Handy–Bessis bounds for the double well 0.25x¹⁰ − 0.25x⁸ − 6x²

A particle on the whole line has H = p² + V, with V = 0.25x¹⁰ − 0.25x⁸ − 6x² and ħ = 2m = 1. V has local minima of −8.75 at x ≈ ±1.31; a local maximum of 0 at x = 0. Bound the lowest level, E₀.

Bounds, including derived ones, are rounded outwards (lower ones down, upper ones up). Widths come from the printed numbers.

The lowest state has no node, so μₜ = ∫xᵗψ dx are the moments of a positive measure. For a test function h, (H − E)h = R with
  R = −h″ + (0.25x¹⁰ − 0.25x⁸ − 6x² − E)h.
At E = E₀, ∫Rψ dx = 0. Taking h = xᵗ for even t gives
  0.25μₜ₊₁₀ − 0.25μₜ₊₈ − 6μₜ₊₂ − Eμₜ − t(t − 1)μₜ₋₂ = 0
With μ₀ = 1, in terms of E, μ₂, μ₄, μ₆ and μ₈,
  μ₁₀ = 4E + 24μ₂ + μ₈
  μ₁₂ = 8 + 4E + 24μ₂ + 4Eμ₂ + 24μ₄ + μ₈
  μ₁₄ = 8 + 4E + 72μ₂ + 4Eμ₂ + 24μ₄ + 4Eμ₄ + 24μ₆ + μ₈
  μ₁₆ = 8 + 4E + 72μ₂ + 4Eμ₂ + 144μ₄ + 4Eμ₄ + 24μ₆ + 4Eμ₆ + 25μ₈
  μ₁₈ = 8 + 100E + 648μ₂ + 4Eμ₂ + 144μ₄ + 4Eμ₄ + 248μ₆ + 4Eμ₆ + 49μ₈ + 4Eμ₈

Their Hankel matrix must be positive. For instance,
  μ₆μ₁₀ − μ₈² = 4Eμ₆ + 24μ₂μ₆ + μ₆μ₈ − μ₈² ≥ 0
  μ₈μ₁₂ − μ₁₀² = −16E² − 192Eμ₂ + 8μ₈ − 4Eμ₈ − 576μ₂² − 24μ₂μ₈ + 4Eμ₂μ₈ + 24μ₄μ₈ ≥ 0
Where that fails, some h has R > 0, which the integral above forbids at E₀. At E = −4,
  h = x⁸ − 5x⁶ + 18x² + 10
  h″ = 56x⁶ − 150x⁴ + 36
  R = 0.25x¹⁸ − 1.5x¹⁶ + 1.25x¹⁴ + 4.5x¹² − 8x¹⁰ + 31.5x⁸ − 76x⁶ + 42x⁴ + 12x² + 4
R is positive, with minimum 2.4 at x ≈ ±1.21. As h > 0 too, the local energy E + R/h exceeds E, and E₀ > −4 (Barta).
At E = −2.3,
  h = x¹⁰ − 10x⁸ + 30x⁶ − 13x⁴ − 35x² − 29
  h″ = 90x⁸ − 560x⁶ + 900x⁴ − 156x² − 70
  R = 0.25x²⁰ − 2.75x¹⁸ + 10x¹⁶ − 10.75x¹⁴ − 11.5x¹² + 63.8x¹⁰ − 285.75x⁸ + 707x⁶ − 719.9x⁴ + 249.5x² + 3.3
R is positive, with minimum 2.4 at x ≈ ±0.958. Here h changes sign at x ≈ ±1.87. Kept only where h < 0, so that hR < 0, the test function is a trial state of energy below E, so E₀ < −2.3.
The table has the best bounds found as more moments are used, each with an exactly checked h. Diagonalization guides the search for E. The interval's width is relative to the first excitation energy, E₁ − E₀ ≈ 0.523.

moments up to | largest parity block | E₀ | width | seconds
x¹⁰ | 3 | ≥ −8.77 | — | 0.03
x¹² | 4 | ≥ −8.77 | — | 0.03
x¹⁴ | 4 | ≥ −8.48 | — | 0.02
x¹⁶ | 5 | [−4.83, 0.93] | 11 | 0.03
x²⁰ | 6 | [−3.77, −2.47] | 2.5 | 0.03
x²⁴ | 7 | [−2.99, −2.60] | 0.75 | 0.05
x²⁸ | 8 | [−2.95, −2.860] | 0.17 | 0.06
x³² | 9 | [−2.8864, −2.867] | 0.037 | 0.08
x⁴⁰ | 11 | [−2.88223, −2.8814] | 0.0016 | 0.1

Any positive factor may multiply both the measure and the test function, which changes the recursion. With moments up to x²⁸, and factors scaled to the diagonalized state's size:

factor | E₀ | width
exp(−0.1x²) | [−2.926, −2.851] | 0.14
exp(−0.3x²) | [−2.916, −2.83] | 0.16
exp(−0.6x²) | [−2.899, −2.80] | 0.19
exp(−0.04x⁴) | [−2.906, −2.854] | 0.099
exp(−0.1x⁴) | [−2.889, −2.854] | 0.067
exp(−0.2x⁴) | [−2.891, −2.876] | 0.029

With the factor exp(−0.2x⁴),
  R = −h″ + 1.6x³h′ + (0.25x¹⁰ − 0.25x⁸ − 0.64x⁶ − 3.6x² − E)h
  0.25μₜ₊₁₀ − 0.25μₜ₊₈ − 0.64μₜ₊₆ + 0.4(4t − 9)μₜ₊₂ − Eμₜ − t(t − 1)μₜ₋₂ = 0
At E = −2.94,
  h = x¹² − 5x¹⁰ + 2x⁸ + 2x⁴ + 160x² + 109
  h′ = 12x¹¹ − 50x⁹ + 16x⁷ + 8x³ + 320x
  h″ = 132x¹⁰ − 450x⁸ + 112x⁶ + 24x² + 320
  R = 0.25x²² − 1.5x²⁰ + 1.11x¹⁸ + 2.7x¹⁶ + 14.82x¹⁴ − 19.56x¹² − 142.33x¹⁰ + 326.23x⁸ − 176.16x⁶ − 58.12x⁴ + 54x² + 0.46
R is positive, with minimum 0.46 at x = 0. Also h > 0, so E₀ > −2.94.
At E = −2.3,
  h = x⁶ − x⁴ − 7x² − 5.5
  h′ = 6x⁵ − 4x³ − 14x
  h″ = 30x⁴ − 12x² − 14
  R = 0.25x¹⁶ − 0.5x¹⁴ − 2.14x¹² + 1.015x¹⁰ + 11.855x⁸ + 3.02x⁶ − 29.5x⁴ + 15.7x² + 1.35
R is positive, with minimum 0.89 at x ≈ ±0.957. Here h changes sign at x ≈ ±1.86, so E₀ < −2.3.

moments up to | E₀ with this factor | width | seconds
x¹⁰ | ≥ −8.37 | — | 0.02
x¹² | [−4.44, 0.50] | 9.4 | 0.04
x¹⁴ | [−4.42, −1.54] | 5.5 | 0.02
x¹⁶ | [−4.42, −2.48] | 3.7 | 0.03
x²⁰ | [−3.02, −2.55] | 0.90 | 0.04
x²⁴ | [−2.923, −2.846] | 0.15 | 0.04
x²⁸ | [−2.891, −2.876] | 0.029 | 0.05
x³² | [−2.8829, −2.8803] | 0.0050 | 0.08
x⁴⁰ | [−2.882082, −2.88201] | 1.4×10⁻⁴ | 0.1

Let E* be the lowest level for odd states. With test functions x exp(−0.2x⁴) h,
  R = −h″ + (1.6x³ − 2x⁻¹)h′ + (0.25x¹⁰ − 0.25x⁸ − 0.64x⁶ − 2x² − E)h
  0.25μₜ₊₁₀ − 0.25μₜ₊₈ − 0.64μₜ₊₆ + 0.4(4t − 5)μₜ₊₂ − Eμₜ − t(t + 1)μₜ₋₂ = 0
  μ₁₀ = 4E + 8μ₂ + 2.56μ₆ + μ₈
  μ₁₂ = 24 + 4E + 8μ₂ + 4Eμ₂ − 4.8μ₄ + 2.56μ₆ + 3.56μ₈
  μ₁₄ = (15000 + 8900E + 67800μ₂ + 2500Eμ₂ − 3000μ₄ + 2500Eμ₄ − 5304μ₆ + 3825μ₈)/625
At E = −2.45,
  h = x¹⁰ − 6.4x⁸ + 9x⁶ − 9.5x⁴ + 35x² + 89
  h′ = 10x⁹ − 51.2x⁷ + 54x⁵ − 38x³ + 70x
  h″ = 90x⁸ − 358.4x⁶ + 270x⁴ − 114x² + 70
  R = 0.25x²⁰ − 1.85x¹⁸ + 3.21x¹⁶ − 0.529x¹⁴ + 19.365x¹² − 47.09x¹⁰ − 101.93x⁸ + 384.09x⁶ − 359.275x⁴ + 97.75x² + 8.05
R is positive, with minimum 0.97 at x ≈ ±0.919. Also h > 0, so E* > −2.45.
At E = −2.2,
  h = x¹² − 14x¹⁰ + 64x⁸ − 100x⁶ + 100x⁴ − 196x² − 440
  h′ = 12x¹¹ − 140x⁹ + 512x⁷ − 600x⁵ + 400x³ − 392x
  h″ = 132x¹⁰ − 1260x⁸ + 3584x⁶ − 3000x⁴ + 1200x² − 392
  R = 0.25x²² − 3.75x²⁰ + 18.86x¹⁸ − 32.04x¹⁶ + 26.24x¹⁴ − 203.8x¹² + 379.4x¹⁰ + 1156.24x⁸ − 4106.4x⁶ + 4184.8x⁴ − 1551.2x² + 208
R is positive, with minimum 8.6 at x ≈ ±1.23. Here h changes sign at x ≈ ±1.93, so E* < −2.2.
Moments up to x⁴⁰ put E* in [−2.359400, −2.359346], and E* − E₀ in [0.522610, 0.522736].